One electron in SiH₄¹⁷⁺, with neighbouring nuclei 1.65 bohr apart

Nuclei of charges 14, 1, 1, 1 and 1 are fixed at the apex and then round the base of a square pyramid with all edges 1.65 bohr. In atomic units and in the continuum, an electron has h = −∇²/2 − Σ Zₖ/rₖ. Bound its lowest level E.

Final and intermediate bounds are rounded outwards (lower ones down, upper ones up), with their coefficients rounded in the safe direction and distances between nuclei down. Gaps come from the printed bounds.

1. The united atom. With kinetic shares 7/9, 1/18, 1/18, 1/18, 1/18, h is an average of atoms of charge 18, so E ≥ −18²/2 = −162.

2. A ball around each nucleus. For any vector field F, −∇² ≥ div F − F². Take F outward, of size Z(1 − x²) with x = r/a, in disjoint balls of radius a, and zero outside. In a ball that leaves the potential −W, with W ≤ Z²(1 − x²)²/2 + 2Zx/a + Σ Zₖ/(dₖ − ax), summed over the other nuclei at distances dₖ. That sum is convex, so it lies below its chord. The resulting quartic is convex for x ≥ 0.6, and below that x² − x⁴/2 ≥ 0.82x². Outside the balls the attraction is harmonic, so it peaks on a surface, where it's below W. Hence E ≥ −max W.
Nucleus 1, a = 1.0725: the chord runs from 4/1.65 ≤ 2.425 to 4/0.5775 ≤ 6.927, so
W ≤ 100.425 + 30.61x − 196x² + 98x⁴ ≤ max(100.425 + 30.61²/(4·160.72), 33.035) ≤ 101.9.
Nuclei 2, 3, 4 and 5, a = 0.5775: the chord runs from 16/1.65 + 1/2.333 ≤ 10.13 to 16/1.0725 + 1/1.7555 ≤ 15.49, so
W ≤ 10.63 + 8.824x − x² + x⁴/2 ≤ max(10.63 + 0.6·8.824 − 0.36·0.82, 18.954) ≤ 19.0.
So E ≥ −101.9.

3. A trial state. Put e^(−s) at nucleus 1, with s = 14r. Its kinetic energy is (1/2)·14², and its potential is 14·v(s), with v = 1/s − (1/s + 1)e^(−2s).
Charge 14 at the centre: v = 1.
Charge 4 at distance 1.65: s = 23.1 and v ≥ 0.043290.
So E ≤ (1/2)·14² − 14·(14 + 4·0.043290) ≤ −100.4.

Result: −101.9 ≤ E ≤ −100.4. Relative to the trial state's total binding, 100.4, the gaps are 61.4% (united atom) and 1.5% (balls). The nuclei repel by 60/1.65 + 2/(1.65√2) ≥ 37.2, so the total is at least −64.7, above the −98 of separated nuclei.

Second case. Nuclei of charges 14, 1, 1, 1 and 1 are fixed at the apex and then round the base of a square pyramid with all edges 2 bohr.

1. The united atom. As in the last case.

2. A ball around each nucleus.
Nucleus 1, a = 1.4: the chord runs from 4/2 = 2 to 4/0.6 ≤ 6.667, so
W ≤ 100 + 24.67x − 196x² + 98x⁴ ≤ max(100 + 24.67²/(4·160.72), 26.67) ≤ 100.95.
Nuclei 2, 3, 4 and 5, a = 0.6: the chord runs from 16/2 + 1/2.828 ≤ 8.354 to 16/1.4 + 1/2.228 ≤ 11.88, so
W ≤ 8.854 + 6.860x − x² + x⁴/2 ≤ max(8.854 + 0.6·6.860 − 0.36·0.82, 15.214) ≤ 15.22.
So E ≥ −100.95.

3. A trial state. Put e^(−s) at nucleus 1, with s = 14r. Its kinetic energy is (1/2)·14², and its potential is 14·v(s), with v = 1/s − (1/s + 1)e^(−2s).
Charge 14 at the centre: v = 1.
Charge 4 at distance 2: s = 28 and v ≥ 0.035714.
So E ≤ (1/2)·14² − 14·(14 + 4·0.035714) ≤ −99.99.

Result: −100.95 ≤ E ≤ −99.99. Relative to the trial state's total binding, 99.99, the gaps are 62.0% (united atom) and 0.96% (balls). The nuclei repel by 60/2 + 2/(2√2) ≥ 30.70, so the total is at least −70.25, above the −98 of separated nuclei.

Third case. Nuclei of charges 14, 1, 1, 1 and 1 are fixed at the apex and then round the base of a square pyramid with all edges 3 bohr.

1. The united atom. As in the last case.

2. A ball around each nucleus.
Nucleus 1, a = 2.1: the chord runs from 4/3 ≤ 1.334 to 4/0.9 ≤ 4.445, so
W ≤ 99.334 + 16.45x − 196x² + 98x⁴ ≤ max(99.334 + 16.45²/(4·160.72), 17.784) ≤ 99.76.
Nuclei 2, 3, 4 and 5, a = 0.9: the chord runs from 16/3 + 1/4.242 ≤ 5.570 to 16/2.1 + 1/3.342 ≤ 7.919, so
W ≤ 6.07 + 4.572x − x² + x⁴/2 ≤ max(6.07 + 0.6·4.572 − 0.36·0.82, 10.142) ≤ 10.15.
So E ≥ −99.76.

3. A trial state. Put e^(−s) at nucleus 1, with s = 14r. Its kinetic energy is (1/2)·14², and its potential is 14·v(s), with v = 1/s − (1/s + 1)e^(−2s).
Charge 14 at the centre: v = 1.
Charge 4 at distance 3: s = 42 and v ≥ 0.023809.
So E ≤ (1/2)·14² − 14·(14 + 4·0.023809) ≤ −99.33.

Result: −99.76 ≤ E ≤ −99.33. Relative to the trial state's total binding, 99.33, the gaps are 63.1% (united atom) and 0.43% (balls). The nuclei repel by 60/3 + 2/(3√2) ≥ 20.47, so the total is at least −79.29, above the −98 of separated nuclei.